Testing second-order perturbation theory for a particle on the 3-sphere

(a) A particle on the unit 3-sphere has H = −∇² + V with V = 2 cos θ − (1/2) cos³θ (ħ²/2m = 1), where θ is the angle from a pole. E₀ is its lowest energy. Let C be the energy through second order in P = V. First order is too high and the second-order term is negative, which suggests E₀ ≥ C. Prove or refute this.
(b) As in (a), with V = 2 cos θ − 6 cos³θ.

Bounds are rounded outwards (lower ones down, upper ones up), energy variances are rounded up, and in the proof C is rounded towards E₀. Gaps and percentages come from the rounded numbers as printed.

(a) The ground state has no node, so work among functions of θ alone. Here ∇²ψ = ψ″ + 2ψ′ cot θ, with weight sin²θ. With c = cos θ ∈ [−1, 1], V = 2c − c³/2.

Without P = 2c − c³/2 the state is φ = 1, at energy 0. Averaging over the normalized measure, ⟨cⁿ⁺²⟩/⟨cⁿ⟩ = (n + 1)/(n + 4) and odd moments vanish, so ⟨c²⟩ = 1/4, ⟨c⁴⟩ = 1/8 and ⟨c⁶⟩ = 5/64. Then the first order is ⟨−c³/2 + 2c⟩ = 0. The correction gφ solves −∇²g = c³/2 − 2c, and matching powers gives g = c³/30 − 3c/5. The second order is
  ⟨gP⟩ = ⟨−c⁶/60 + 11c⁴/30 − 6c²/5⟩ = −1/768 + 11/240 − 3/10 = −327/1280
so C = −327/1280 < −0.25546.

Let E₁ be the next level in this sector. Without V, level n is n(n + 2). Since
  V + 3/2 = −c³/2 + 2c + 3/2 = (c + 1)[(c + 1)(1 − c/2) + 1/2] ≥ 0
min–max gives E₁ ≥ 3 − 3/2 = 3/2. If E₁ ≥ ρ, then (H − E₀)(H − ρ) ≥ 0, so a state of mean energy η < ρ and variance σ² gives Temple's bounds η − σ²/(ρ − η) ≤ E₀ ≤ η.

For ψ = 1 − 9c/16 + c²/8, Hψ = −c⁵/16 + 9c⁴/32 − c³/4 − c²/8 + 5c/16 − 1/4. Averaging over the normalized measure, ⟨cⁿ⁺²⟩/⟨cⁿ⟩ = (n + 1)/(n + 4) and odd moments vanish, so ⟨c²⟩ = 1/4, ⟨c⁴⟩ = 1/8, ⟨c⁶⟩ = 5/64, ⟨c⁸⟩ = 7/128 and ⟨c¹⁰⟩ = 21/512. Then
  ‖ψ‖² = ⟨c⁴/64 − 9c³/64 + 145c²/256 − 9c/8 + 1⟩ = 1/512 + 145/1024 + 1 = 1171/1024
  (ψ, Hψ) = ⟨−c⁷/128 + 9c⁶/128 − 129c⁵/512 + 13c⁴/32 − 9c³/64 − 85c²/256 + 29c/64 − 1/4⟩ = 45/8192 + 13/256 − 85/1024 − 1/4 = −2267/8192
  ‖Hψ‖² = ⟨c¹⁰/256 − 9c⁹/256 + 113c⁸/1024 − c⁷/8 − 3c⁶/64 + 69c⁵/256 − 9c⁴/32 + 3c³/64 + 41c²/256 − 5c/32 + 1/16⟩ = 21/131072 + 791/131072 − 15/4096 − 9/256 + 41/1024 + 1/16 = 2291/32768
so η = (−2267/8192)/(1171/1024) = −2267/9368 and σ² = (2291/32768)/(1171/1024) − (2267/9368)² < 0.00258. Thus E₀ ≥ −2267/9368 − 0.00258/(3/2 + 2267/9368) > −0.24348. That exceeds C, so the claim is true here.

So −0.24348 ≤ E₀ ≤ −0.24199, a gap of 0.12% of the zero-point energy (1.26). Numerically (uncertified) E₀ ≈ −0.242245. On the same scale the lower bound misses it by 0.098%, and the upper by 0.020%. C ≈ −0.255469 lies below the numerical E₀ by 1.0% of that scale.

(b) With c = cos θ ∈ [−1, 1], V = 2c − 6c³.

Without P = 2c − 6c³ the state is φ = 1, at energy 0. Averaging over the normalized measure, ⟨cⁿ⁺²⟩/⟨cⁿ⟩ = (n + 1)/(n + 4) and odd moments vanish, so ⟨c²⟩ = 1/4 and ⟨c⁶⟩ = 5/64. Then the first order is ⟨−6c³ + 2c⟩ = 0. The correction gφ solves −∇²g = 6c³ − 2c, and matching powers gives g = 2c³/5 + 2c/15. The second order is
  ⟨gP⟩ = ⟨−12c⁶/5 + 4c²/15⟩ = −3/16 + 1/15 = −29/240
so C = −29/240 > −0.1209.

Take ψ = 1 + c/5 + c²/5 + 2c³/5, so that ψ′ = (−6c²/5 − 2c/5 − 1/5) sin θ. Averaging over the normalized measure, ⟨cⁿ⁺²⟩/⟨cⁿ⟩ = (n + 1)/(n + 4) and odd moments vanish, so ⟨c²⟩ = 1/4, ⟨c⁴⟩ = 1/8, ⟨c⁶⟩ = 5/64 and ⟨c⁸⟩ = 7/128. Then
  norm = ⟨4c⁶/25 + 4c⁵/25 + c⁴/5 + 22c³/25 + 11c²/25 + 2c/5 + 1⟩ = 1/80 + 1/40 + 11/100 + 1 = 459/400
  kinetic = ⟨−36c⁶/25 − 24c⁵/25 + 4c⁴/5 + 4c³/5 + 3c²/5 + 4c/25 + 1/25⟩ = −9/80 + 1/10 + 3/20 + 1/25 = 71/400
  potential = ⟨−24c⁹/25 − 24c⁸/25 − 22c⁷/25 − 124c⁶/25 − 56c⁵/25 − 16c⁴/25 − 128c³/25 + 4c²/5 + 2c⟩ = −21/400 − 31/80 − 2/25 + 1/5 = −8/25
and E₀ ≤ (71/400 − 8/25)/(459/400) = −19/153 < −0.1241. That is less than C, so the claim is false.

A valid lower bound. For real W(θ), integrating ‖ψ′ + Wψ‖² by parts gives H = A†A + U, with A = d/dθ + W and U = V + div W − W², where div W = W′ + 2W cot θ. As A†A ≥ 0, E₀ ≥ inf U, and a number lies under U if the difference can be written with no negative term. With W = ac² sin θ, U = a²c⁶ − a²c⁴ + (5a − 6)c³ + (2 − 2a)c, and inf U is largest near a = 1.40. For W = (3c²/2) sin θ,
  div W = 15c³/2 − 3c and W² = 9c⁴/4 − 9c⁶/4
  U = 9c⁶/4 − 9c⁴/4 + 3c³/2 − c
  U + 9/16 = 9c⁶/4 − 9c⁴/4 + 3c³/2 − c + 9/16 = (c − 2/3)²[(9/4)(c² + 2c/3 − 1/3)² + (5/4)(c + 13/15)² + 1/3630] + (4/121)(c + 73/72)² ≥ 0
so E₀ ≥ −9/16 = −0.5625.

So −0.5625 ≤ E₀ ≤ −0.1241, a gap of 11% of the zero-point energy (3.87). Numerically (uncertified) E₀ ≈ −0.12790. On the same scale the lower bound misses it by 11%, and the upper by 0.098%. C ≈ −0.12083 lies above the numerical E₀ by 0.18% of that scale.